64 particles with the Coulomb repulsion 1/r in a periodic 2D cell

64 identical classical particles lie in a periodic cell of area 64, which is a 60° rhombus. They and their images interact by v(r) = 1/r, in a uniform neutralizing background. Enclose e₀, the least value of the energy per particle e.

Bounds, including the one on the difference from the infinite crystal, are rounded outwards (lower ones down, upper ones up) after allowing for numerical error, which can move even a round value. Gaps come from the printed bounds.

The edges are 8.597, 8.597, and the wave exp(2πik·x) with indices (n₁ n₂) has k² = q/55.426, where q = n₁² + n₂² − n₁n₂. Take Ewald's split v = s + w with s = erfc(√π r)/r, and let a hat denote the Fourier transform. Then e = b + ½ Σ s(r) + ½ Σ m ŵ(k). The first sum is over a particle's partners and images, averaged over particles, and the second over k ≠ 0, with m = |Σ exp(2πik·x)|²/4096. The constant is b = [−ŝ(0) − w(0)]/2 = −2. Both sums are nonnegative, so e₀ ≥ −2.0001.

A Bravais lattice fits if its reciprocal basis has integer indices with determinant ±64. The best found are:
basis | q | first three r (partners) | ½ Σ s | ½ Σ m ŵ | e, at most
(8 0) (0 8) | 64, 64 | 1.075 (6), 1.861 (6), 2.149 (6) | 0.0197421053 | 0.0197421053 | −1.960515789
(1 8) (8 0) | 57, 64 | 1.014 (2), 1.075 (2), 1.148 (2) | 0.02096 | 0.02096 | −1.95808
(2 8) (8 0) | 52, 64 | 0.969 (2), 1.075 (2), 1.231 (2) | 0.023932 | 0.023932 | −1.95213
(6 8) (5 −4) | 52, 61 | 0.969 (2), 1.049 (2), 1.295 (2) | 0.0248 | 0.0248 | −1.9504
None of 304 numerical descents beats the first.

Following Delsarte and Yudin, move a function g(x) = Σ g_k cos(2πk·x)/64 from the first sum to the second. Both stay nonnegative if g lies below s summed over images and g_k ≥ −ŵ(k), and the bound rises by [g₀ − g(0)]/2. Linear programs find g, and Taylor bounds on boxes prove the inequality. Gaps are relative to the 0.0395 between b and the upper bound. Unused waves have g_k = 0, so their ½ Σ m ŵ is dropped, which is listed for the best trial on the same scale. The relaxed (dual) optimum can give an unused wave an impossible m ≤ −0.002, and the first with k² < 5.5 is named.
q up to | waves | lower bound | gap | dropped | violated | seconds
16 | 60 | −1.9977 | 94% | 50% | m(5 3) = −0.23 | 0.2
37 | 138 | −1.9850 | 62% | 50% | m(7 5) = −0.28 | 0.2
61 | 222 | −1.9808 | 51% | 50% | m(10 6) = −0.097 | 0.4
124 | 450 | −1.960768 | 0.64% | under 0.1% | m(13 7) = −0.031 | 1.2 (second of two passes)
183 | 672 | −1.96052094 | 0.013% | under 0.1% | – | 2.2 (second of two passes)
279 | 1026 | −1.960515869 | 0.00020% | under 0.1% | – | 1.5 (second of two passes)
So −1.960515869 ≤ e₀ ≤ −1.960515789. The smallest gaps also reflect the solver's tolerance, which tightens from row to row.

Some waves of the best certificate, with m averaged over those related by symmetry (uncertified; 0 means zero within the solvers' tolerance):
indices | number | q | k | ŵ | ŵ + g_k | m, relaxed | m, trial
(1 1) | 6 | 1 | 0.134 | 5.48 | 5.52 | 0 | 0
(2 1) | 6 | 3 | 0.233 | 2.41 | 2.43 | 0 | 0
(2 2) | 6 | 4 | 0.269 | 1.86 | 1.88 | 0 | 0
(7 5) | 12 | 39 | 0.839 | 0.0423 | 0.0216 | 0 | 0
(7 6) | 12 | 43 | 0.881 | 0.0309 | 0.0122 | 0 | 0
(8 4) | 6 | 48 | 0.931 | 0.0211 | 0.00556 | 0 | 0
(7 7) | 6 | 49 | 0.940 | 0.0196 | 0.00443 | 0 | 0
(8 5) | 12 | 49 | 0.940 | 0.0196 | 0.00461 | 0 | 0
(8 6) | 12 | 52 | 0.969 | 0.0157 | 0.0024 | 0 | 0
(8 7) | 12 | 57 | 1.014 | 0.0109 | 0.00051 | 0 | 0
(9 5) | 12 | 61 | 1.049 | 0.00815 | 4.4×10⁻⁷ | 0 | 0
(9 6) | 12 | 63 | 1.066 | 0.00706 | 7.7×10⁻⁸ | 0 | 0
(8 8) | 6 | 64 | 1.075 | 0.00658 | 0 | 1 | 1
(9 7) | 12 | 67 | 1.099 | 0.00532 | 1.6×10⁻⁷ | 0 | 0
(9 8) | 12 | 73 | 1.148 | 0.00350 | 0.00032 | 0 | 0
(10 5) | 6 | 75 | 1.163 | 0.00305 | 0.00040 | 0 | 0
(10 6) | 12 | 76 | 1.171 | 0.00285 | 0.00050 | 0 | 0
(10 7) | 12 | 79 | 1.194 | 0.00232 | 0.00076 | 0 | 0
(9 9) | 6 | 81 | 1.209 | 0.00202 | 0.0011 | 0 | 0
(10 8) | 12 | 84 | 1.231 | 0.00165 | 0.0012 | 0 | 0

The infinite triangular crystal has e = −1.960515789. The trial matches that, and nothing in this cell is more than 8.0×10⁻⁸ lower.